Sturmian bounds for H₁₃¹²⁺ as a centred hexagonal prism

Nucleus 1 (charge 1) is at (0,0,0); nuclei 2–7 (charge 1) are at height z = 1.6, 2 from the z axis, at azimuths 0°, 60°, …, 300°; nuclei 8–13 (charge 1) are at height z = −1.6, 2 from the z axis, at azimuths 0°, 60°, …, 300°. They are held fixed. An electron in ℝ³, at distances r₁, …, r₁₃ from them, has H = −½Δ − 1/r₁ − … − 1/r₁₃ in atomic units. We enclose its ground energy E.

Bounds are rounded outwards (lower ones down, upper ones up), and the ratios Mv/v up for E's lower bound and down for its upper one. Gaps and percentages of −E come from the printed bounds.

The point group D₆h makes the sites within {2–13} equivalent. The table gives the distances Rᵢⱼ, the potential of the other charges Zⱼ, and ⟨H⟩ (rounded up) in each nucleus's own 1s orbital. Distances, overlaps and matrices are shown rounded, but used unrounded.
site | to 1 | to 2–13 | Σ Zⱼ/Rᵢⱼ | 1s energy
1 | – | 2.56 (×12) | 4.69 | −5.08
2 | 2.56 | 2 (×2), 3.2, 3.46 (×2), 3.77 (×2), 4, 4.72 (×2), 5.12 | 3.68 | −4.10
Site 1 gives E ≤ −5.08, and merging all 13 units of charge gives E ≥ −84.5.

In the inner product of −½Δ + k²/2, k/rᵢ = Σₙ Pᵢₙ/n, where Pᵢₙ projects on the n² Sturmians of shell n about site i (hydrogen orbitals, all with exponent k). So H ≥ −k²/2 exactly when K = Σ ZᵢPᵢₙ/n is at most k (Birman–Schwinger). Past shell N, replacing 1/n by 1/(N+1) raises K and gives a lower bound on E, while replacing it by 0 gives an upper bound. As Σₙ Pᵢₙ = 1, either leaves a finite matrix.

For N = 1, K ≤ 6.5 + ½Σ ZᵢPᵢ₁, and that sum's nonzero eigenvalues are those of Mᵢⱼ = S(Rᵢⱼ)Zⱼ, with the overlap S(R) = (1+kR)e^(−kR). For a positive v, the top one lies between the least and greatest (Mv)ᵢ/vᵢ (Collatz–Wielandt). At k = 7.1, S(2) = 1.0×10⁻⁵ and the rest are under 0.0005. With v = 1 the greatest ratio is 1.001. So K ≤ 6.5 + 1.001/2 ≤ 7.1, and E ≥ −25.205.
For the upper bound, K ≥ Σ ZᵢPᵢ₁. At k = 1.6, S(2) = 0.171, S(2.56) = 0.085, S(3.2) = 0.037, S(3.46) = 0.026, S(3.77) = 0.017, S(4) = 0.012, S(4.72) = 0.0045 and S(5.12) = 0.0025. Here are M, with its columns summed over equivalent sites, and a v:
M | 1 | 2–13 | v | Mv/v
1 | 1 | 1.016 | 3 | 1.677
2 | 0.085 | 1.488 | 2 | 1.614
So K reaches 1.614 ≥ 1.6, and E ≤ −1.28.

More shells, with k tuned, give these bounds in interval arithmetic. Only functions invariant under D₆h are needed, as the ground state is positive.
N | functions | tail 13/(N+1) | lower | upper | gap/(−E) | time
1 | 2 | 13/2 | −24.6 | −1.2 | 453% | 20 ms
2 | 6 | 13/3 | −12.6 | −2.0 | 205% | 10 ms
3 | 14 | 13/4 | −8.03 | −2.83 | 101% | 20 ms
4 | 26 | 13/5 | −6.02 | −3.62 | 46% | 20 ms
6 | 68 | 13/7 | −5.23 | −4.86 | 7.2% | 20 ms
8 | 142 | 13/9 | −5.185 | −5.143 | 0.81% | 50 ms
12 | 418 | 1 | −5.1725 | −5.1635 | 0.17% | 0.3 s
16 | 924 | 13/17 | −5.1705 | −5.1667 | 0.074% | 1.6 s
20 | 1728 | 13/21 | −5.1698 | −5.1678 | 0.039% | 7.7 s
From N = 12 to 20 the gap falls like N^−2.9. The upper bound passes site 1's −5.08 by N = 8. An uncertified Ritz calculation in 559 Gaussians gives −5.1690.

A cut only misprices the weight beyond it. Here, uncertified, are the N = 20 trial state's weights ⟨Pᵢₙ⟩ in percent, the Gaussians' ⟨1/rᵢ⟩ = −∂E/∂Zᵢ, and the same derivative of the N = 2 lower bound.
site | n=1 | 2 | 3 | 4 | 5 | 6 | 7 | n>7 | ⟨1/rᵢ⟩ | at N=2
1 | 32.4 | 35.7 | 20.4 | 8.4 | 2.4 | 0.4 | 0.1 | 0.2 | 1.08 | 1.72
2 | 0.7 | 2.8 | 8.9 | 20.0 | 29.0 | 24.4 | 10.3 | 3.9 | 0.392 | 1.94
So ⟨−½Δ⟩ ≈ −5.169 + 1.08 + 12×0.392 ≈ 0.62. Cutting only some sites from 12 shells to 2 drops the lower bound from −5.173 to −12.51 for {2–13} (142% of −E) and −5.199 for {1} (0.50%).

Changing the charge of {1}, at N = 12:
charge | E
0.25 | [−4.5278, −4.5194]
0.5 | [−4.7124, −4.7054]
0.75 | [−4.9239, −4.9173]
1 | [−5.1725, −5.1635]
1.25 | [−5.470, −5.452]
1.5 | [−5.825, −5.790]
E is concave in it, with slope −⟨1/r₁⟩. So the chords from 1 to 0.75 and 1.25 prove 0.95 ≤ ⟨1/r₁⟩ ≤ 1.23.